The magnetization curve of the spin-½ Heisenberg checkerboard ladder

Each cell n ∈ ℤ has spins aₙ, bₙ, cₙ and dₙ of length ½ (ħ = 1), and

H = H₀ − h Sᶻ_total, with H₀ = Σₙ [aₙ·cₙ + bₙ·dₙ + cₙ·aₙ₊₁ + dₙ·bₙ₊₁ + aₙ·bₙ + cₙ·dₙ − 2 (aₙ·dₙ + bₙ·cₙ)].

Bound M, the ground state's Sᶻ per cell, for h ≥ 0.

Bounds on energies, M and h are rounded outwards (lower ones down, upper ones up). Widths come from the printed bounds.

Let e(h) be the ground-state energy per cell. At h = 0.75, the translates of

K = a₂·c₂ + b₂·d₂ + c₂·a₃ + d₁·b₂ + a₂·b₂ + c₂·d₂ − 2 a₂·d₂ − 2 b₂·c₂ − 0.75 aᶻ₂ − 0.75 bᶻ₂ − 0.75 cᶻ₂ − 0.75 dᶻ₂

add up to H. The lowest sectors of K begin at −3.311 for total Sᶻ = −1 (15 states), −3.550 for 0 (20), −3.5983 for 1 (15) and −2.669 for 2 (6). So e(0.75) ≥ −3.599.

Below, L ≤ e comes in the same way from clusters of up to ten spins, with the best added operator that cancels between translates. These are separate certificates, which are not printed, and L(0.75) = −3.333 improves on the bound from K. A matrix-product state with ⟨H₀⟩ ≤ ε and magnetization m (both rounded safely) gives e ≤ U = ε − hm, rounded up. Reversing all spins shows that M ≥ 0 for h > 0. A ground state at h is a trial state at h′, so (h′ − h)M ≤ U(h) − L(h′), and the best h′ on each side gives the last column. A cluster certificate proves M = 2 for h > 3.001.

h | ε | m | U | L | proved M
0 | −3.2427 | 0 | −3.2427 | −3.278 | within ±0.095
0.25 | −3.2427 | 0 | −3.2427 | −3.28 | 0 to 0.19
0.5 | −3.2175 | 0.0513 | −3.2431 | −3.29 | 0 to 0.36
0.75 | −3.0968 | 0.2487 | −3.2833 | −3.333 | 0.007 to 0.51
1 | −2.9612 | 0.4038 | −3.365 | −3.426 | 0.15 to 0.67
1.25 | −2.7878 | 0.5579 | −3.4851 | −3.536 | 0.30 to 0.83
1.5 | −2.5689 | 0.717 | −3.6444 | −3.696 | 0.43 to 0.97
1.75 | −2.2951 | 0.8853 | −3.8443 | −3.896 | 0.61 to 1.13
2 | −2.0606 | 1.0126 | −4.0858 | −4.125 | 0.77 to 1.28
2.25 | −1.6434 | 1.2095 | −4.3647 | −4.413 | 0.95 to 1.43
2.5 | −1.1991 | 1.3965 | −4.6903 | −4.722 | 1.13 to 1.62
2.75 | −0.6615 | 1.6011 | −5.0645 | −5.101 | 1.37 to 1.75
3 | 0.50001 | 2 | −5.49999 | −5.50001 | 1.59 to 2
3.25 | 0.5 | 2 | −6 | −6 | 2

The trial states stay at m ≈ 0 from h = 0 to 0.25, but with U − L up to 0.0373 there, M is held only loosely. The trial state at h = 0 has, averaged over n, ⟨aₙ·cₙ⟩ = −0.431, ⟨bₙ·dₙ⟩ = −0.431, ⟨cₙ·aₙ₊₁⟩ = −0.253, ⟨dₙ·bₙ₊₁⟩ = −0.253, ⟨aₙ·bₙ⟩ = −0.453, ⟨cₙ·dₙ⟩ = −0.453, ⟨aₙ·dₙ⟩ = 0.242 and ⟨bₙ·cₙ⟩ = 0.242.

At h = 0.25, the rows 0 and 0.75 give (−3.278 + 3.2427)/0.25 ≤ M ≤ (−3.2427 + 3.333)/0.5. That interval depends on the cluster (a run of sites in the order a₁, b₁, c₁, d₁, a₂, …) as follows. The row d₁…a₃ beats the −3.599 of K on the same cluster, because K has only simple weights and no other added operator.

best of up to three clusters of each length, by the sum of both L | L(0) | L(0.75) | M(0.25) | width, as a part of saturation | time
d₁…a₃ | −3.392 | −3.594 | 0 to 0.71 | 36% | 0.1 s
c₁…a₃ | −3.384 | −3.476 | 0 to 0.47 | 24% | 0.2 s
a₁…d₂ | −3.362 | −3.373 | 0 to 0.27 | 14% | 0.4 s
a₁…a₃ | −3.306 | −3.347 | 0 to 0.21 | 11% | 1 s
first table (up to 10 spins) | −3.278 | −3.333 | 0 to 0.19 | 9.5% | 7 s

The rounded table can't prove an exactly flat plateau, but it limits how wide one can be. A state of magnetization M has ⟨H₀⟩ ≥ L + hM for every row of the first table. To be a ground state it must lie at or below every trial energy, which is possible only between the fields listed here for chosen values of M.

M | ⟨H₀⟩ ≥ | lowest h | highest h
0 | −3.278 | 0 | (−3.0968 + 3.278)/0.2487 ≤ 0.73
1 | −2.125 | (−2.125 + 2.5689)/(1 − 0.717) ≥ 1.56 | (−1.6434 + 2.125)/(1.2095 − 1) ≤ 2.30